The vertical singlet–triplet gap of dibenzothiophene, by partitioning

Dibenzothiophene, C₁₂H₈S, has the SMILES c1ccc2c(c1)sc1ccccc12, whose order numbers its heavy atoms. It is held planar, with these (y, z) in Å and their images under y → −y: C1 (−3.49, 0.26), C2 (−2.99, −1.05), C3 (−1.61, −1.28), C4 (−0.73, −0.19), C5 (−1.24, 1.13), C6 (−2.62, 1.35), S7 (0, 2.32). Hydrogens lie on the outer bisectors, with C–H = 1.09 Å. Ĥ is the Coulomb Hamiltonian of 8 of its 14 valence π electrons (88 electrons in all are frozen) in 8 orbitals: π₄² π₅² π₆² π₇² of Hartree–Fock (RHF) in 6-31G, and the lowest 4 of the 6 virtual π combinations closest to the STO-3G space. Its rounded integrals define a finite-basis problem, not the continuum one. Energies are in mEh, with totals counted from E(RHF) = −856.404 Eh. The Fock levels are π₄ −387 (16% each on C13 and C4), π₅ −352, π₆ −299 (17% each on C1 and C10), π₇ −292 (34% on S7), π₈ 168 (16% each on C1 and C10), π₉ 213 (14% each on C11 and C2), π₁₀ 231 (14% each on C5 and C8) and π₁₁ 277 (18% each on C1 and C10). Percentages are uncertified weights of orbitals on atoms and, below, of vectors in excitations i → a of the RHF determinant (only the largest are listed). The active orbitals are then relaxed to minimize the mean energy of the two states below (CASSCF), and keep their names.

Bound G = E(triplet) − E(singlet) between the lowest states of each spin in these orbitals (labels in C₂v), from growing sets of perturbatively selected configurations. Bounds are rounded outwards. Widths are taken from the printed bounds; other table entries, intermediate steps and diagnostics use unrounded values.

As an exception, the bounds on G come from the printed bounds on the two energies. The Ritz bound U is rounded up.

Each set starts from the heaviest configuration in its spin's lowest state, as found by an untimed diagonalization. The kept configurations give a Ritz bound U, with residual r. Replacing Ĥ's block among the others by anything smaller gives a lower bound, as a small Schur complement. Two choices are a flat floor q, and a scaled diagonal U + κ(D − U), with D each configuration's mean energy. The best q and κ are found from that whole block, and proved by Cholesky factorizations. For small r, the scaled bound is usually about U − e₂/κ, where e₂ = Σr²/(D − U) is the second-order correction.

The singlet (900 ¹A₁ states) starts from RHF's occupations. Its largest second-order terms are 6.55 (π₄ π₆ → π₈ π₁₁), 6.01 (π₆ π₇ → π₈ π₉) and 5.33 (π₅ π₇ → π₉ π₁₀). With a residual norm of 211.02 and q = 161, the flat bound is 80.84 − √(80.16² + 211.02²) ≈ −144.9.
kept | ms | U | ‖r‖ | q | flat bound | e₂ | κ | scaled bound | state that limits κ
1 | 230 | 0.7 | 211 | 161 | −144.9 | 69.6 | 0.41 | −116.3 | 13% π₆² → π₈²
5 | 230 | −11.0 | 197 | 162 | −145.7 | 59.4 | 0.45 | −113.3 | 38% π₇ → π₈
20 | 220 | −44.1 | 131 | 163 | −114.3 | 22.5 | 0.49 | −88.1 | 35% π₇ → π₈
67 | 210 | −63.2 | 73.5 | 171 | −100.9 | 4.52 | 0.53 | −73.0 | 35% π₇ → π₈
175 | 240 | −67.0 | 36.9 | 176 | −129.3 | 1.06 | 0.55 | −69.3 | 32% π₇ → π₈
405 | 450 | −68.03 | 15.7 | 261 | −68.90 | 0.174 | 0.66 | −68.31 | 48% π₆ → π₉
With 175 kept, the scaled bound is 1.1 under the uncertified −68.210, and the flat one 61. Plain U − e₂ is no bound: with 20 kept it gives −66.6, above that −68.210.

The triplet (1184 ³B₂ states) starts from π₆ → π₈. Left outside is a state that is 53% π₇ → π₉, too low for a useful κ. With a residual norm of 183.83 and q = 130, the flat bound is 153.69 − √(23.69² + 183.83²) ≈ −31.7.
kept | ms | U | ‖r‖ | q | flat bound | e₂ | κ | scaled bound | state that limits κ
1 | 250 | 177.4 | 184 | 130 | −31.7 | – | – | – | 53% π₇ → π₉
6 | 510 | 142.0 | 176 | 158 | −31.0 | 46.8 | 0.09 | −9.5 | 37% π₆ → π₁₀
27 | 470 | 128.6 | 164 | 199 | −29.3 | 38.1 | 0.33 | 33.1 | 64% π₆ → π₁₀
81 | 460 | 101.8 | 98.6 | 252 | 25.3 | 11.4 | 0.44 | 71.2 | 19% π₇ → π₁₁
221 | 540 | 92.6 | 59.8 | 378 | 77.1 | 3.27 | 0.54 | 85.7 | 14% π₅ π₇ → π₉²
541 | 950 | 89.18 | 21.9 | 422 | 87.52 | 0.380 | 0.65 | 88.55 | 4.2% π₅² π₆ π₇ → π₈² π₉²
With 221 kept, the scaled bound is 3.1 under the uncertified 88.757, and the flat one 12. Plain U − e₂ is no bound: with 6 kept it gives 95.2, above that 88.757. Ignoring the signs outside the kept 221, as Gershgorin's discs do, would cut κ from 0.54 to −0.60.

Factorizations show that no other symmetry of either spin in this space falls below its bound. Row by row, with the better lower bound, G lies in [−32.4, 293.7], [1.5, 255.3], [77.2, 216.7], [134.4, 174.8], [152.7, 161.9] and [156.58, 157.49]. The last is [4.260, 4.286] eV, with a width of 0.58% of the uncertified |G| = 157.0 mEh. In this space the singlet is lower, as row 2 is the first to show.